A donor beside a square quantum well

An electron between hard walls at z = 0 and 0.75 has H = ½p² − 1/r, with r measured from z = −0.1875 on the axis, in effective atomic units. In the continuum, enclose E, the lowest level with L_z = 0, measured from (8/9)π².

Bounds are rounded outwards (lower ones down, upper ones up), with the costs Δ rounded down, and θ and the lowest K up. Percentages come from the printed bounds, and the one after “at most” is rounded up.

With ρ the distance in the plane, 1/r ≤ 1/ρ gives the two-dimensional level n = 1/2, E ≥ −2.

Subband n is sin(nπz/0.75). The next six subbands, 2, 3, 4, 5, 6 and 7, cost 3, 8, 15, 24, 35 and 48 times (8/9)π² more than the lowest, or at least Δ = 26.3, 70.1, 131, 210, 307 and 421. Hydrogen's ground state gives ⟨1/r⟩ ≤ √(2⟨K⟩) for the whole kinetic energy K. The ratio of that bound to K's excess over the threshold falls as K grows. So in the higher subbands it is greatest at their lowest K, about 35.1, where it's √70.2/26.3 ≤ θ = 0.32. So 0.68Δ is left after the attraction. Let V(ρ) be the elements of 1/r from the lowest subband, with V₁ the diagonal one. Keeping that subband alone, the planar well of depth V₁ bounds E from above. Completing a square with each higher subband's remaining cost gives the deeper well W = V₁ + ΣV²/(0.68Δ), which bounds it from below. The table shows three of the V. Its W sums five, unrounded, and charges the rest of the variance to the sixth Δ.
ρ | 1/ρ | V₁ | V to 2 | V to 3 | V to 4 | variance of 1/r | W | 0.41/ρ + 0.54
0.03 | 33.3 | 1.90 | 0.49 | 0.15 | 0.089 | 0.28 | 1.91 | 14.2
0.05 | 20.0 | 1.89 | 0.49 | 0.15 | 0.086 | 0.27 | 1.90 | 8.74
0.08 | 12.5 | 1.87 | 0.48 | 0.14 | 0.081 | 0.26 | 1.89 | 5.67
0.1 | 10.0 | 1.86 | 0.46 | 0.13 | 0.077 | 0.24 | 1.87 | 4.64
0.2 | 5.00 | 1.75 | 0.39 | 0.093 | 0.052 | 0.16 | 1.76 | 2.59
0.4 | 2.50 | 1.48 | 0.23 | 0.030 | 0.019 | 0.056 | 1.48 | 1.57
0.7 | 1.43 | 1.12 | 0.10 | 0.0016 | 0.0063 | 0.010 | 1.12 | 1.13
1 | 1.00 | 0.870 | 0.049 | −0.0022 | 0.0030 | 0.0024 | 0.870 | 0.950
2 | 0.500 | 0.481 | 0.0084 | −9.2e-4 | 6.0e-4 | 7.1e-5 | 0.481 | 0.745
3 | 0.333 | 0.327 | 0.0027 | −3.4e-4 | 2.0e-4 | 7.2e-6 | 0.327 | 0.677
The last column is proved to exceed W, so E ≥ −0.54 − 0.41²/(2·0.5²) ≥ −0.877. The mean squared separation along z is 0.5625·(31/48 − 0.5/π²) ≈ 0.3348, so far out V₁ ≈ 1/ρ − 0.167/ρ³.

Fine staircases put V₁'s level between −0.62276 and −0.62125, so E ≤ −0.62125. All the V² add up to the variance of 1/r in the lowest subband, so W's sum can stop after a few terms, with the remainder charged to the next Δ:
terms | next Δ | lower | gap/binding | seconds
0 | 26.3 | −0.62387 | 0.42% | 0.7
1 | 70.1 | −0.62383 | 0.42% | 0.7
2 | 131 | −0.62383 | 0.42% | 0.7
3 | 210 | −0.62383 | 0.42% | 0.7
5 | 421 | −0.62383 | 0.42% | 0.7
So one subband misses at most 0.42% of the binding energy, which is taken at the upper bound. The staircases' own error is 59% of the last gap.

The one-subband state has ⟨ρ⟩ ≈ 1.21 and ⟨V₁⟩ ≈ 0.897, and ⟨V²⟩/Δ is 0.018/26.3 ≈ 6.8e-4 for 2, 7.1e-4/70.1 ≈ 1.0e-5 for 3, 2.5e-4/131 ≈ 1.9e-6 for 4, 4.0e-5/210 ≈ 1.9e-7 for 5 and 2.3e-5/307 ≈ 7.5e-8 for 6 (uncertified).

Moving the donor (at the centre only odd n couple):
its z | θ | lower | upper | gap/binding
0.375 | 0.18 | −1.3022 | −1.2824 | 1.5%
9/32 | 0.32 | −1.2507 | −1.2150 | 2.9%
0.1875 | 0.32 | −1.0963 | −1.0602 | 3.4%
0.09375 | 0.32 | −0.9178 | −0.9008 | 1.9%
0 | 0.32 | −0.78488 | −0.77813 | 0.87%
−0.1875 | 0.32 | −0.62383 | −0.62125 | 0.42%